A pseudospin-9/2 Bose gas with collision energies 0, 1, 2, 3, 5: bounds for all particle numbers

N bosons share the 10 states of a pseudospin f = 9/2, such as the lowest Landau level of a sphere with 9 vortices. With n_F the number of pairs of total spin F = 1, 3, 5, 7, 9,
H = n₃ + 2 n₅ + 3 n₇ + 5 n₉.
Bound the ground-state energy E_N for every N, and the energy per pair e = lim 2E_N/N².

Bounds are rounded outwards (lower ones down, upper ones up), and the certificate's constant and x_F terms down. Gaps and percentages come from the printed numbers, and pair fractions are rounded to sum to 1.

The energy per pair is linear in the fractions x_F of pairs with each F, and any condensate bounds it from above. In one Zeeman state the x_F are squared Clebsch–Gordan coefficients, and the energies are about 5 for |9/2⟩, 4.059 for |7/2⟩, 3.524 for |5/2⟩, 3.114 for |3/2⟩ and 2.838 for |1/2⟩. The lowest has x = (5/33, 20/143, 2/13, 1400/7293, 882/2431). Among all superpositions of two Zeeman states, the following have the two lowest interior minima. The state √p |7/2⟩ + √(1 − p) |−7/2⟩ has (69/17) p² + (69/17) (1 − p)² + (110986/36465) p(1 − p), which is 101749/36465 ≤ 2.7904 at p = 1/2. The state √p |5/2⟩ + √(1 − p) |−3/2⟩ has at most (3894/1105) p² + 3.11450 (1 − p)² + 4.64051 p(1 − p), which is at most 2.7988 at p = 0.398. A search over all 10 amplitudes finds nothing below the best of these, so e ≤ 2.7904, with x ≈ (0.1485, 0.0228, 0.2513, 0.3110, 0.2664).

For k = 1, …, 9, the rank-k multipole's square, N + 2 Σ R_k(F) n_F with the 6j symbol R_k(F) = 10{9/2 9/2 F; 9/2 9/2 k}, isn't negative. So G_k = Σ R_k(F) x_F ≥ −1/(N − 1), which tends to 0. Minimizing over the x_F under such conditions bounds e from below. Start from e ≥ 0 at x₁ = 1, and each time impose the violated one that gains most. Bounds come from the unrounded minima.
1. G₁ = (−95 x₁ − 75 x₃ − 39 x₅ + 13 x₇ + 81 x₉)/99 is −95/99 there. Imposing G₁ ≥ 0 gives e ≥ 2.6388, at x₁ = 13/108 and x₇ = 95/108. In its place, G₃ (which was −0.76) would give 0.8912, G₈ (which was −0.45) would give 0.4814 and G₅ (which was −0.39) would give 0.4662.
2. G₃ = (−4550 x₁ + 555 x₃ + 2709 x₅ − 1568 x₇ + 1764 x₉)/6006 is −0.321 there. Imposing G₃ ≥ 0 gives e ≥ 2.7878, at x₁ ≈ 0.312, x₅ ≈ 0.217 and x₉ ≈ 0.471. In its place, G₂ (which was −0.32) would give 2.6577 and G₈ (which was −0.036) would give 2.6576.
3. G₅ = (−338 x₁ + 387 x₃ − 339 x₅ + 376 x₇ + 36 x₉)/858 is −0.189 there. Imposing G₅ ≥ 0 gives e ≥ 2.7883, at x₁ ≈ 0.136, x₅ ≈ 0.277, x₇ ≈ 0.350 and x₉ ≈ 0.237. In its place, G₈ (which was −0.090) would give 2.7882.
All 9 now hold. As Σ x_F = 1,
x₃ + 2 x₅ + 3 x₇ + 5 x₉ ≥ 2.78823 + 2.535 G₁ + 0.4684 G₃ + 0.002521 G₅ + 0.0878 x₃,
so for every N, 2.78823 N(N − 1) − 3.005921 N ≤ 2E_N ≤ (101749/36465) N(N − 1). This certificate is rounded. The unrounded one, which isn't printed, proves the stronger 2.7883.

Unrounded, the best condensate has, for k ≤ 8, G₁ = 0, G₂ ≈ 0.061, G₃ = 0, G₄ ≈ 0.19, G₅ = 0, G₆ ≈ 0.14, G₇ ≈ 0.16, G₈ ≈ 0.010. With its energy rounded up to 2.7904, the excess of 0.00217 over 2.78823 comes from the certificate's terms (multiplier times value in the unrounded state), led by 0.0878·0.0228 for x₃ (92%). The other 8% is rounding.

Any q of the bosons have at least the q-particle ground energy, so that energy per pair also bounds e. It can be taken for the plain H, or after subtracting the best multiples of the G_k.
q | levels | e ≥, plain | e ≥, with G_k | gap | time
2 | 5 | 0.0000 | 2.7883 | 0.74% | 1 ms
3 | 15 | 1.7072 | 2.7883 | 0.74% | 90 ms
4 | 43 | 1.8226 | 2.7883 | 0.74% | 0.2 s
6 | 227 | 2.2202 | 2.7886 | 0.64% | 0.6 s
8 | 910 | 2.3791 | 2.7890 | 0.50% | 3 s
Gaps are shares of 169/55 − 2.7904, the gain over the mean pair energy. So 2.7890 ≤ e ≤ 2.7904, with the lower bound from the row q = 8, whose own certificate isn't printed. With the energy capped at that upper bound, the linear program proves that the optimal condensate has 0.125 ≤ x₁ ≤ 0.149 and a spin per boson, √(24.75 G₁), of at most 0.15.

At finite N, the bounds on E_N are:
N | ≥ (same certificate) | ≥ (linear program at this N) | ≤ (diagonalization) | ≤ (condensate)
5 | 20.3 | 20.3 | 21.6 | 28.0
6 | 32.8 | 32.8 | 33.4 | 41.9
8 | 66.0 | 66.0 | 66.7 | 78.2
9 | 86.8 | 86.8 | 88.3 | 100.5
12 | 165.9 | 165.9 | 167.1 | 184.2